He₂³⁺ at a bond length of 0.4 in a spheroidal cavity: bounding the mean distance from a nucleus from both sides by a moment bootstrap

An electron moves around two fixed nuclei on the z axis: A, of charge 2, at z = −0.2, and B, of charge 2, at z = 0.2. Its distances are a from A and b from B. A hard wall confines it to a + b ≤ 0.8. E is the ground-state energy. In atomic units, without the constant Coulomb energy between A and B,
  H = −∇²/2 + V, with V = −2/a − 2/b.
Take it as known from a trial state that E ≤ 18.2461. The trial state's other means are not bounds, however. The task is to bound the mean distance from a nucleus in the exact state, without a basis set.

The configurations are |a − b| ≤ 0.4 ≤ a + b ≤ 0.8. Let c = (a² + b² − 0.16)/(2ab), the cosine of the angle between the directions to A and B. The lowest state is unique and has no nodes, so it is a function of a and b that is symmetric in a and b. With Δ = ∇²,
  |∇a|² = 1, |∇b|² = 1, ∇a·∇b = c, Δa = 2/a, Δb = 2/b.
The quantity to bound is the mean of O = a/2 + b/2. In the trial state, which comes from a large variational calculation, this mean is about 0.258 (computed).

Let ψ be the lowest state, ⟨X⟩ the mean of X with weight |ψ|², and g = ∇ ln ψ. For any function f, ⟨f(H − E)⟩ = 0, which after integrating by parts reads
  ⟨f|g|²/2 + f(V − E) − Δf/4⟩ = 0.
For any vector field Y, integrating by parts gives
  ⟨Y·g + div Y/2⟩ = 0,
where div(h∇v) = ∇h·∇v + hΔv. Here Y and ∇f must stay bounded near the charges, have no jumps, and grow at most like a power, so that no boundary term is left. The bootstrap keeps a few of these identities, forgets that they come from a wave function, and allows any probability distribution of the configuration and of g that satisfies them. The bound is the most extreme mean of any allowed distribution. An identity that this distribution already satisfies can't improve it alone. One that it violates may not either, if other distributions tie with it. To prove a bound, add the identities with multipliers, so that f and Y become sums. Completing the square in g gives
  ⟨f(V − E) − Δf/4 + div Y/2 − |Y|²/(2f)⟩ ≤ 0, provided that f ≥ 0.
As f ≥ 0, this stays true with E raised to 18.2461. Call the function in these brackets U. Then if O + U ≥ C everywhere, ⟨O⟩ ≥ C, and if O − U ≤ C everywhere, ⟨O⟩ ≤ C. “Proved” means that this was verified rigorously for all configurations by Bernstein subdivision. Proved bounds are rounded outwards. Limits are for ε → 0⁺, and a vanishing probability can still add to a mean that is large there. The distributions are rounded, so they meet even the kept identities only to within about 3% of their terms.

Each round scans a list of 16 simple identities for single additions, taking each f with its matching Y. It also looks for groups, by adding all the identities up to some degree and, if they gain, dropping the least useful in turn. It sets aside additions that gain too little, are numerically doubtful, or would bring more than 6 new identities or 14 in all. Of the rest it keeps the one with the largest estimate of ln(old gap/new gap)/(n + 1), even if another has a better bound. Here n is the number of identities added, and the gap is to the trial state's mean of O. Any other additions shown are picked afterwards, and only if their bounds are worse and don't nearly tie. The tests on the distributions also come afterwards, and play no part in the choice.

First the lower bound. Start with (1) and (2):
  (1) f = 1: ⟨|g|²⟩/2 − 2⟨1/a⟩ − 2⟨1/b⟩ − E = 0.
  (2) Y = ∇a + ∇b: ⟨∇a·g⟩ + ⟨∇b·g⟩ + ⟨1/a⟩ + ⟨1/b⟩ = 0.
With f = 0.00092 and Y = 0.007∇a + 0.007∇b, ⟨O⟩ ≥ 0.231 is proved.
The allowed distribution with the smallest ⟨O⟩ is about this one (computed), which no wave function has:
  probability 0.79 at a = 0.221, b = 0.221 (in the midplane), with g = −7.61∇a − 7.61∇b
  probability 0.21 at a = 0.47, b = 0.07 (on the axis, on the side of B), with g = −7.61∇a − 7.61∇b

Round 1. Some of the candidate identities, tested on this distribution with E = 18.2461:
  (3) Y = a²b∇a + ab²∇b: ⟨a²b∇a·g⟩ + ⟨ab²∇b·g⟩ + 4⟨ab⟩ + ⟨a²c⟩/2 + ⟨b²c⟩/2 = 0.
    Here the left side is −0.073 − 0.031 + 0.182 + 0.011 − 0.012 ≈ 0.077.
  (4) Y = a∇a + b∇b: ⟨a∇a·g⟩ + ⟨b∇b·g⟩ + 3 = 0.
    Here the left side is −1.98 − 0.70 + 3.00 ≈ 0.32.
Adding identities to those kept so far would give (computed):
  (3): ⟨O⟩ ≥ 0.2383
  (4): ⟨O⟩ ≥ 0.2319
Keep (3). With f = 0.0014 and Y = (0.008 + 0.1a²b)∇a + (0.008 + 0.1ab²)∇b, ⟨O⟩ ≥ 0.2373 is proved.

Round 2. Some of the candidate identities:
  (5) f = a + b: ⟨(a + b)|g|²⟩/2 − ⟨1/a⟩/2 − ⟨1/b⟩/2 − 4 − 2⟨a/b⟩ − 2⟨b/a⟩ − E⟨a + b⟩ = 0.
  (6) f = a² + b²: ⟨(a² + b²)|g|²⟩/2 − 3 − 2⟨a²/b⟩ − 2⟨a⟩ − 2⟨b²/a⟩ − 2⟨b⟩ − E⟨a² + b²⟩ = 0.
  (7) Y = a²∇a + b²∇b: ⟨a²∇a·g⟩ + ⟨b²∇b·g⟩ + 2⟨a⟩ + 2⟨b⟩ = 0.
  (8) f = ab: ⟨ab|g|²⟩/2 − ⟨a/b⟩/2 − ⟨b/a⟩/2 − 2⟨a⟩ − 2⟨b⟩ − ⟨c⟩/2 − E⟨ab⟩ = 0.
  (9) Y = ab∇a + ab∇b: ⟨ab∇a·g⟩ + ⟨ab∇b·g⟩ + ⟨a(3 + c)⟩/2 + ⟨b(3 + c)⟩/2 = 0.
  (10) Y = a∇b + b∇a: ⟨b∇a·g⟩ + ⟨a∇b·g⟩ + ⟨a/b⟩ + ⟨b/a⟩ + ⟨c⟩ = 0.
Adding identities to those kept so far would give (computed):
  (4), (5), (6), (7), (8) and (9): ⟨O⟩ ≥ 0.2552
  (4): no gain (meaning under about 1% of what is left to gain)
  (10): ⟨O⟩ ≥ 0.2391
  (9): no gain
Keep (4), (5), (6), (7), (8) and (9). Leaving one of them out would give, for example (computed):
  (4), (5), (6), (7) and (9) alone: ⟨O⟩ ≥ 0.2519
  (4), (5), (6), (7) and (8) alone: ⟨O⟩ ≥ 0.2526
With f = 0.007432 − 0.01496a − 0.01496b + 0.0063a² + 0.017ab + 0.0063b² and Y = (0.00247 + 0.0627a − 0.11a² − 0.047ab + 0.02a²b)∇a + (0.00247 + 0.0627b − 0.047ab − 0.11b² + 0.02ab²)∇b, ⟨O⟩ ≥ 0.255 is proved.

Round 3. Some of the candidate identities:
  (11) f = a³ + b³: ⟨(a³ + b³)|g|²⟩/2 − 3⟨a⟩ − 3⟨b⟩ − 2⟨a³/b⟩ − 2⟨a²⟩ − 2⟨b³/a⟩ − 2⟨b²⟩ − E⟨a³ + b³⟩ = 0.
  (12) Y = a³∇b + b³∇a: ⟨b³∇a·g⟩ + ⟨a³∇b·g⟩ + ⟨a³/b⟩ + ⟨b³/a⟩ + 3⟨a²c⟩/2 + 3⟨b²c⟩/2 = 0.
  (13) Y = a³∇a + b³∇b: ⟨a³∇a·g⟩ + ⟨b³∇b·g⟩ + 5⟨a²⟩/2 + 5⟨b²⟩/2 = 0.
  (14) f = a²b + ab²: ⟨(a²b + ab²)|g|²⟩/2 − ⟨a²/b⟩/2 − 3⟨a⟩/2 − ⟨b²/a⟩/2 − 3⟨b⟩/2 − 2⟨a²⟩ − 4⟨ab⟩ − ⟨ac⟩ − 2⟨b²⟩ − ⟨bc⟩ − E⟨a²b + ab²⟩ = 0.
  (15) Y = a²b∇b + ab²∇a: ⟨ab²∇a·g⟩ + ⟨a²b∇b·g⟩ + 3⟨a²⟩/2 + 3⟨b²⟩/2 + 2⟨abc⟩ = 0.
Adding identities to those kept so far would give (computed):
  (11), (12) and (13): ⟨O⟩ ≥ 0.25673
  (14) and (15): ⟨O⟩ ≥ 0.25555
  (10): no gain
Keep (11), (12) and (13). Leaving one of them out would give, for example (computed):
  (11) and (12) alone: ⟨O⟩ ≥ 0.25580
  (11) and (13) alone: ⟨O⟩ ≥ 0.25585
With f = 0.009462 − 0.0213a − 0.0213b + 0.0093a² + 0.026ab + 0.0093b² + 0.004a³ + 0.004b³ and Y = (−0.00069 + 0.095a − 0.21a² − 0.09ab + 0.11a³ + 0.067a²b + 0.02b³)∇a + (−0.00069 + 0.095b − 0.09ab − 0.21b² + 0.02a³ + 0.067ab² + 0.11b³)∇b, ⟨O⟩ ≥ 0.2567 is proved.

Round 4. Some of the candidate identities:
  (16) Y = a²∇b + b²∇a: ⟨b²∇a·g⟩ + ⟨a²∇b·g⟩ + ⟨a²/b⟩ + ⟨b²/a⟩ + ⟨ac⟩ + ⟨bc⟩ = 0.
Adding identities to those kept so far would give (computed):
  (10): ⟨O⟩ ≥ 0.25698
  (14) and (15): ⟨O⟩ ≥ 0.25757
  (16): ⟨O⟩ ≥ 0.25677
Keep (14) and (15). Leaving one of them out would give, for example (computed):
  (14) alone: ⟨O⟩ ≥ 0.25707
  (15) alone: ⟨O⟩ ≥ 0.25739
With f = 0.0062772 − 0.00547a − 0.00547b − 0.0223a² − 0.0103ab − 0.0223b² + 0.024a³ + 0.03a²b + 0.03ab² + 0.024b³ and Y = (0.002485 + 0.0805a − 0.234a² − 0.035ab + 0.15a³ + 0.1087a²b − 0.1ab² − 0.009b³)∇a + (0.002485 + 0.0805b − 0.035ab − 0.234b² − 0.009a³ − 0.1a²b + 0.1087ab² + 0.15b³)∇b, ⟨O⟩ ≥ 0.25755 is proved.

Now the upper bound. Start with (1) and (2).
These alone give nothing beyond the range of O itself (computed).

Round 1. Adding identities to those kept so far would give (computed):
  (3), (14) and (15): ⟨O⟩ ≤ 0.354
  (4), (5) and (10): ⟨O⟩ ≤ 0.368
  (10): ⟨O⟩ ≤ 0.398
  (4): no gain
Keep (3), (14) and (15). Leaving one of them out would give, for example (computed):
  (3) and (14) alone: ⟨O⟩ ≤ 0.358
  (14) and (15) alone: ⟨O⟩ ≤ 0.358
With f = 0.007 − 0.054a²b − 0.054ab² and Y = (0.01 − 0.07a²b − 0.07ab²)∇a + (0.01 − 0.07a²b − 0.07ab²)∇b, ⟨O⟩ ≤ 0.359 is proved.

Round 2. Adding identities to those kept so far would give (computed):
  (4): ⟨O⟩ ≤ 0.343
  (8) and (9): ⟨O⟩ ≤ 0.324
  (4), (5) and (10): ⟨O⟩ ≤ 0.327
Keep (8) and (9). Leaving one of them out would give, for example (computed):
  (8) alone: ⟨O⟩ ≤ 0.336
  (9) alone: ⟨O⟩ ≤ 0.336
With f = 0.0013 + 0.05ab − 0.07a²b − 0.07ab² and Y = (0.0075 − 0.2ab + 0.2a²b + 0.23ab²)∇a + (0.0075 − 0.2ab + 0.23a²b + 0.2ab²)∇b, ⟨O⟩ ≤ 0.326 is proved.

Round 3. Adding identities to those kept so far would give (computed):
  (16): ⟨O⟩ ≤ 0.321
  (4): ⟨O⟩ ≤ 0.317
  (5) and (6): ⟨O⟩ ≤ 0.307
Keep (5) and (6). Leaving one of them out would give, for example (computed):
  (5) alone: ⟨O⟩ ≤ 0.323
  (6) alone: no gain
With f = −0.01896 + 0.074a + 0.074b − 0.06a² − 0.16ab − 0.06b² + 0.038a²b + 0.038ab² and Y = (0.011 − 0.2ab + 0.25a²b + 0.13ab²)∇a + (0.011 − 0.2ab + 0.13a²b + 0.25ab²)∇b, ⟨O⟩ ≤ 0.308 is proved.
One more round was tried, but did not end in a better proved bound.

Together, 0.25755 ≤ ⟨O⟩ ≤ 0.308.